Five strictly correlated electrons in a Gaussian dot

In the continuous plane, five electrons have a density ρ ∝ exp(−r²). Pairs at distance d repel with w = 1/d. V is the least mean repulsion of any plan, a joint distribution of the 5 positions with density ρ.

Bounds on V are rounded outwards (lower ones down, upper ones up), and percentages come from the printed numbers unless stated otherwise.

A first bound uses only ∫r²ρ = 5·1 = 5. As Σ_{i<j} d² = 5Σ|r_i|² − |Σr_i|², the mean d² of the 10 pairs is at most (1/2)·5 = 2.5, and since w is falling and convex in d², V is at least 10 times w at that d²: V ≥ 6.32.

Upper bounds. The mean number N(r) within r is 1, 2, … at r = 0.472, 0.715, 0.957, 1.27. Cut ρ into 2000 thin annuli of equal weight, deal them into 400 equally likely configurations, optimize each one's angles and rotate it at random. Placing electrons at N(r) = t, 1 + t, 2 + t, … for 0 < t < 1 gives V ≤ 7.7994, the zigzag t, 2 − t, 2 + t, 4 − t, 4 + t gives 7.7058, and annealing the deal gives 7.6906 (3 s).

Lower bounds. Suppose w ≥ g = u(r) + u(r′) + Σ_{l≤L} K_l(r, r′) cos lθ at all radii and mutual angles θ, where each kernel K_l is positive semidefinite. Summed over all pairs and self-pairs, its term is a sum of squared multipole moments, which average at least those of ρ (zero for l > 0). So V ≥ 4∫ρu + ½∬ρρK₀ − ½Σ∫ρK_l(r, r). A semidefinite program finds g in 18 radial splines, and interval arithmetic checks it everywhere, lowering it slightly where needed. Gaps to the best plan are relative to its repulsion:
L | unknowns | V ≥ | gap | time | g at r = r′ = 0.83
0 | 171 | 6.2978 | 18% | 4 s | 0.602
1 | 342 | 7.5022 | 2.4% | 5 s | 0.837 + 0.299 cos θ
2 | 513 | 7.6815 | 0.12% | 8 s | 0.945 + 0.436 cos θ + 0.093 cos 2θ
3 | 684 | 7.6831 | 0.098% | 10 s | 0.955 + 0.452 cos θ + 0.104 cos 2θ + 0.005 cos 3θ
4 | 855 | no gain | 0.098% | 11 s | 0.956 + 0.453 cos θ + 0.104 cos 2θ + 0.004 cos 3θ
Terms of g under 0.0005 in size are left out.

So 7.6831 ≤ V ≤ 7.6906. What follows is uncertified. In the best plan, multipole fluctuations account for 3% of the unrounded gap (l = 0), 37% (l = 1), 2% (l = 2), 7% (l = 3) and 2% (l = 4). The rest is any other l, w − g on the plan's pairs, and discretization.

The bound's derivative approximates the Kantorovich potential v = δV/δρ; a trap −v would balance the repulsion. The last three columns are averages over the best plan, for an electron at r and for the count within r:
r | N(r) | ρ | v − v(1.8) | r² × outward force | distance to nearest neighbour | count's variance
0.2 | 0.20 | 1.5 | 2.78 | 0.04 | 0.90 | 0.16
0.36 | 0.61 | 1.4 | 2.56 | 0.21 | 0.90 | 0.24
0.49 | 1.07 | 1.3 | 2.32 | 0.52 | 0.91 | 0.06
0.61 | 1.55 | 1.1 | 2.06 | 0.86 | 0.89 | 0.31
0.72 | 2.02 | 0.95 | 1.81 | 1.18 | 0.92 | 0.41
0.83 | 2.49 | 0.80 | 1.56 | 1.51 | 0.96 | 0.37
0.95 | 2.97 | 0.65 | 1.30 | 1.86 | 1.0 | 0.12
1.1 | 3.51 | 0.47 | 1.00 | 2.26 | 1.1 | 0.30
1.2 | 3.82 | 0.38 | 0.820 | 2.51 | 1.1 | 0.34
1.5 | 4.47 | 0.17 | 0.359 | 3.07 | 1.3 | 0.25
1.8 | 4.80 | 0.062 | 0 | 3.43 | 1.5 | 0.16

How closely the rounded series for g follow w at r = r′ = 0.83 (rounded and not yet lowered, they can slightly exceed it):
θ | w | L = 1 | L = 2 | L = 4
15° | 4.615 | 1.126 | 1.447 | 1.486
30° | 2.328 | 1.096 | 1.369 | 1.400
45° | 1.574 | 1.048 | 1.253 | 1.273
60° | 1.205 | 0.987 | 1.117 | 1.127
75° | 0.990 | 0.914 | 0.977 | 0.980
90° | 0.852 | 0.837 | 0.852 | 0.852
105° | 0.759 | 0.760 | 0.752 | 0.752
120° | 0.696 | 0.688 | 0.681 | 0.682
150° | 0.624 | 0.578 | 0.614 | 0.616
180° | 0.602 | 0.538 | 0.602 | 0.603

Each program's dual is a relaxed pair distribution. In any plan 5 + 2⟨Σ_{i<j} cos lθ⟩ is a mean square, but these distributions need to keep it nonnegative only for l ≤ L:
l | L = 1 | L = 2 | L = 4 | plan
1 | 0.3 | 0.4 | 0.5 | 0.6
2 | −9 | 0.7 | 0.7 | 0.6
3 | 14 | −2.7 | 0.7 | 1.1
4 | 12 | 18 | 16 | 14
5 | −5 | −0.4 | 1.2 | 3
6 | 5 | 5 | 8 | 3

Some of the plan's configurations, as radii and angles from the outermost, with their repulsion before rounding:
1.2 at 0°, 1.0 at 94°, 0.94 at 269°, 0.77 at 181°, 0.14 at 13°: repulsion 7.90
1.4 at 0°, 1.2 at 103°, 0.80 at 275°, 0.68 at 186°, 0.25 at 36°: repulsion 7.82
1.6 at 0°, 1.2 at 109°, 0.78 at 278°, 0.59 at 188°, 0.33 at 34°: repulsion 7.70
1.6 at 0°, 1.3 at 119°, 0.68 at 286°, 0.58 at 193°, 0.39 at 50°: repulsion 7.66
1.9 at 0°, 1.1 at 120°, 0.72 at 287°, 0.50 at 195°, 0.45 at 40°: repulsion 7.47